Testing the pair occupations of five fermion modes

Let pᵢ = ⟨nᵢ⟩ and pᵢⱼ = ⟨nᵢnⱼ⟩, in percent. Does any state, with any mixture of particle numbers, have these values?
  (a) p₁ = 10, p₂ = 30, p₃ = 20, p₄ = 55, p₅ = 35, p₁₂ = 0, p₁₃ = 0, p₁₄ = 10, p₁₅ = 10, p₂₃ = 5, p₂₄ = 5, p₂₅ = 5, p₃₄ = 20, p₃₅ = 5, p₄₅ = 15
  (b) p₁ = 55, p₂ = 25, p₃ = 35, p₄ = 15, p₅ = 20, p₁₂ = 25, p₁₃ = 15, p₁₄ = 0, p₁₅ = 0, p₂₃ = 0, p₂₄ = 0, p₂₅ = 0, p₃₄ = 5, p₃₅ = 20, p₄₅ = 5
  (c) p₁ = 55, p₂ = 40, p₃ = 35, p₄ = 75, p₅ = 30, p₁₂ = 20, p₁₃ = 15, p₁₄ = 45, p₁₅ = 15, p₂₃ = 15, p₂₄ = 20, p₂₅ = 0, p₃₄ = 25, p₃₅ = 10, p₄₅ = 15
  (d) p₁ = 16, p₂ = 68, p₃ = 26, p₄ = 44, p₅ = 80, p₁₂ = 16, p₁₃ = 0, p₁₄ = 0, p₁₅ = 16, p₂₃ = 26, p₂₄ = 32, p₂₅ = 48, p₃₄ = 26, p₃₅ = 12, p₄₅ = 24

(a) A two-body density matrix must obey the N-representability conditions D, G and Q. Their diagonal parts say that a pair's four outcomes have nonnegative probabilities, pᵢⱼ, pᵢ − pᵢⱼ, pⱼ − pᵢⱼ and 100 − pᵢ − pⱼ + pᵢⱼ:
modes | both | first only | second only | neither
1 2 | 0 | 10 | 30 | 60
1 3 | 0 | 10 | 20 | 70
1 4 | 10 | 0 | 45 | 45
1 5 | 10 | 0 | 25 | 65
2 3 | 5 | 25 | 15 | 55
2 4 | 5 | 25 | 50 | 20
2 5 | 5 | 25 | 30 | 40
3 4 | 20 | 0 | 35 | 45
3 5 | 5 | 15 | 30 | 50
4 5 | 15 | 40 | 20 | 25
For three modes, the unknown ⟨nᵢnⱼnₖ⟩ cancels between opposite outcomes. All three agree with probability 100 − pᵢ − pⱼ − pₖ + pᵢⱼ + pᵢₖ + pⱼₖ (the T1 condition), and i alone differs with pᵢ − pᵢⱼ − pᵢₖ + pⱼₖ (T2):
modes | agree | each alone differs
1 2 3 | 45 | 15, 25, 15
1 2 4 | 20 | 5, 35, 40
1 2 5 | 40 | 5, 35, 20
1 3 4 | 45 | 20, 10, 25
1 3 5 | 50 | 5, 25, 20
1 4 5 | 35 | 5, 40, 20
2 3 4 | 25 | 40, 0, 35
2 3 5 | 30 | 25, 15, 30
2 4 5 | 5 | 35, 40, 20
3 4 5 | 30 | 10, 25, 35

All pass, and a mixture of occupations has these values: 20% 00001, 25% 00010, 15% 00110, 25% 01000, 5% 01111, 10% 10011.

(b) For pairs:
modes | both | first only | second only | neither
1 2 | 25 | 30 | 0 | 45
1 3 | 15 | 40 | 20 | 25
1 4 | 0 | 55 | 15 | 30
1 5 | 0 | 55 | 20 | 25
2 3 | 0 | 25 | 35 | 40
2 4 | 0 | 25 | 15 | 60
2 5 | 0 | 25 | 20 | 55
3 4 | 5 | 30 | 10 | 55
3 5 | 20 | 15 | 0 | 65
4 5 | 5 | 10 | 15 | 70
For triples:
modes | agree | each alone differs
1 2 3 | 25 | 15, 15, 45
1 2 4 | 30 | 30, 0, 40
1 2 5 | 25 | 30, 0, 45
1 3 4 | 15 | 45, 15, 25
1 3 5 | 25 | 60, 0, 15
1 4 5 | 15 | 60, 10, 15
2 3 4 | 30 | 30, 30, 10
2 3 5 | 40 | 45, 15, 0
2 4 5 | 45 | 30, 10, 15
3 4 5 | 60 | 15, 25, 0

All pass, and a mixture of occupations has these values: 15% 00000, 10% 00010, 15% 00101, 5% 00111, 15% 10000, 15% 10100, 25% 11000.

(c) For pairs:
modes | both | first only | second only | neither
1 2 | 20 | 35 | 20 | 25
1 3 | 15 | 40 | 20 | 25
1 4 | 45 | 10 | 30 | 15
1 5 | 15 | 40 | 15 | 30
2 3 | 15 | 25 | 20 | 40
2 4 | 20 | 20 | 55 | 5
2 5 | 0 | 40 | 30 | 30
3 4 | 25 | 10 | 50 | 15
3 5 | 10 | 25 | 20 | 45
4 5 | 15 | 60 | 15 | 10
For triples:
modes | agree | each alone differs
1 2 3 | 20 | 35, 20, 25
1 2 4 | 15 | 10, 45, 30
1 2 5 | 10 | 20, 35, 35
1 3 4 | 20 | 20, 40, 20
1 3 5 | 20 | 35, 25, 20
1 4 5 | 15 | 10, 30, 45
2 3 4 | 10 | 30, 15, 45
2 3 5 | 20 | 35, 10, 35
2 4 5 | −10 | 35, 40, 35
3 4 5 | 10 | 15, 45, 30

The negative entry for modes 2, 4 and 5 rules them out. In another form, X = n₂ + n₄ + n₅ − 1 is a whole number, so X(X − 1)/2 ≥ 0. As n² = n, its mean in percent would be
  100 − p₂ − p₄ − p₅ + p₂₄ + p₂₅ + p₄₅ = 100 − 40 − 75 − 30 + 20 + 15 = −10,
so no state has these values.

(d) For pairs:
modes | both | first only | second only | neither
1 2 | 16 | 0 | 52 | 32
1 3 | 0 | 16 | 26 | 58
1 4 | 0 | 16 | 44 | 40
1 5 | 16 | 0 | 64 | 20
2 3 | 26 | 42 | 0 | 32
2 4 | 32 | 36 | 12 | 20
2 5 | 48 | 20 | 32 | 0
3 4 | 26 | 0 | 18 | 56
3 5 | 12 | 14 | 68 | 6
4 5 | 24 | 20 | 56 | 0
For triples:
modes | agree | each alone differs
1 2 3 | 32 | 26, 26, 16
1 2 4 | 20 | 32, 20, 28
1 2 5 | 16 | 32, 20, 32
1 3 4 | 40 | 42, 0, 18
1 3 5 | 6 | 12, 30, 52
1 4 5 | 0 | 24, 36, 40
2 3 4 | 46 | 36, 6, 12
2 3 5 | 12 | 6, 36, 46
2 4 5 | 12 | 12, 36, 40
3 4 5 | 12 | 12, 6, 70

All pass, and a mixture of occupations has these values: 20% 00001, 12% 00011, 20% 01001, 6% 01010, 14% 01110, 12% 01111, 16% 11001.